The best order of 7 unequal ions in a quartic well

7 classical particles move on the x axis: 5 of kind A (charge q = 1, trap energy 0.25x⁴), 1 of kind B (charge q = 2, trap energy 0.5x⁴) and 1 of kind C (charge q = 6, trap energy 1.5x⁴). A pair at distance r adds qq′/r. Find the order in the ground state, and enclose its energy E₀.

Bounds, including the cost of other orders, are rounded outwards (lower ones down, upper ones up), and the closest rival's energy down and its slack up. Percentages come from the printed bounds.

In a fixed order each pair energy is convex in x′ − x, so it lies above its tangent at trial positions, a constant force qq′/r². The particles then decouple. With G the net force on one from the others, minimizing qx⁴/4 − Gx gives E ≥ E_trial − Σ [qx⁴/4 − Gx + ¾(G⁴/q)^(1/3)] for that whole order. Take ABAAAAC at −2.0202, −1.4463, −0.9077, −0.4779, −0.0347, 0.4328, 1.3593. For each later particle, a row gives the distance, the pair energy and the force on that particle.
A₁ | 0.5739, 3.48493, 6.0724 | 1.1125, 0.89888, 0.808 | 1.5423, 0.64838, 0.4204 | 1.9855, 0.50365, 0.2537 | 2.453, 0.40766, 0.1662 | 3.3795, 1.77541, 0.5253
B₂ | 0.5386, 3.71333, 6.8944 | 0.9684, 2.06526, 2.1327 | 1.4116, 1.41683, 1.0037 | 1.8791, 1.06434, 0.5664 | 2.8056, 4.27716, 1.5245
A₃ | 0.4298, 2.32666, 5.4134 | 0.873, 1.14548, 1.3121 | 1.3405, 0.74599, 0.5565 | 2.267, 2.64667, 1.1675
A₄ | 0.4432, 2.25632, 5.091 | 0.9107, 1.09806, 1.2057 | 1.8372, 3.26584, 1.7776
A₅ | 0.4675, 2.13904, 4.5755 | 1.394, 4.30416, 3.0876
A₆ | 0.9265, 6.47598, 6.9897
particle | G | qx³ | slack
A₁ | −8.246 | −8.2449 | 5.3×10⁻⁸
B₂ | −6.0493 | −6.0507 | 7.7×10⁻⁸
A₃ | −0.7471 | −0.7479 | 1.2×10⁻⁷
A₄ | −0.1078 | −0.1091 | 1.3×10⁻⁶
A₅ | −0.0026 | −4×10⁻⁵ | 0.00018
A₆ | 0.0806 | 0.0811 | 2.0×10⁻⁷
C₇ | 15.0722 | 15.0694 | 1.1×10⁻⁷
The rows' pair energies sum to 7.71891 + 12.53692 + 6.8648 + 6.62022 + 6.4432 + 6.47598, and the trap adds 11.66434. The minimum for ABAAAAC is therefore in [58.32418, 58.32438].

trial for ABAAAAC | lower | upper | gap/E₀
equal spacing 0.6 from −2.2, matched to the equilibrium | 21 | 62 | 70%
equilibrium rounded to 0.1 | 49.8 | 58.6 | 15%
equilibrium rounded to 0.01 | 58.07 | 58.33 | 0.45%
equilibrium rounded to 0.001 | 58.3212 | 58.3244 | 0.0055%

The closest rival, AABAAAC, taken at −2.04, −1.595, −1.058, −0.5, −0.048, 0.424, 1.356, has the unbalanced forces 0.0072, −0.0141, 0.0243, −0.0037, −0.0072, −0.0031, 0.0016, so it can't go below its energy less its slack, 58.33202 − 0.00080 = 58.33122. Certifying all 21 orders (up to reflection) at their equilibria, in interval arithmetic, took 0.04 s. The table has the lowest 14 and the highest two.
rank | order | spacings | E, at least
1 | ABAAAAC | 0.57, 0.54, 0.43, 0.44, 0.47, 0.93 | 58.324373
2 | AABAAAC | 0.44, 0.54, 0.56, 0.45, 0.47, 0.93 | 58.33202
3 | ABAAACA | 0.58, 0.56, 0.45, 0.48, 0.97, 0.94 | 58.3345
4 | AABAACA | 0.45, 0.55, 0.58, 0.49, 0.98, 0.94 | 58.3735
5 | AAABAAC | 0.44, 0.41, 0.54, 0.59, 0.48, 0.94 | 58.459
6 | AAABACA | 0.45, 0.42, 0.56, 0.63, 0.99, 0.94 | 58.547
7 | ACAAAAB | 0.93, 0.96, 0.47, 0.44, 0.43, 0.55 | 58.578
8 | BAAAAAC | 0.54, 0.41, 0.42, 0.44, 0.46, 0.92 | 58.594
9 | AAAABAC | 0.44, 0.41, 0.42, 0.56, 0.62, 0.95 | 58.624
10 | AAAABCA | 0.44, 0.42, 0.43, 0.59, 1.17, 0.94 | 58.818
11 | AAAAABC | 0.44, 0.41, 0.41, 0.43, 0.59, 1.12 | 58.829
12 | AACAABA | 0.47, 0.89, 1.00, 0.48, 0.57, 0.59 | 59.061
13 | AABACAA | 0.46, 0.56, 0.62, 1.02, 0.90, 0.47 | 59.148
14 | AACAAAB | 0.47, 0.89, 0.99, 0.47, 0.44, 0.56 | 59.274
20 | AAAACAB | 0.45, 0.43, 0.45, 0.97, 0.93, 0.59 | 59.96
21 | AAACBAA | 0.45, 0.45, 0.93, 1.17, 0.57, 0.46 | 59.97
The first equilibrium's energy is at most 58.324374. So 58.324373 ≤ E₀ ≤ 58.324374, and the ground state is ABAAAAC. Any inequivalent order costs at least 0.0076 more, about 0.013% of E₀.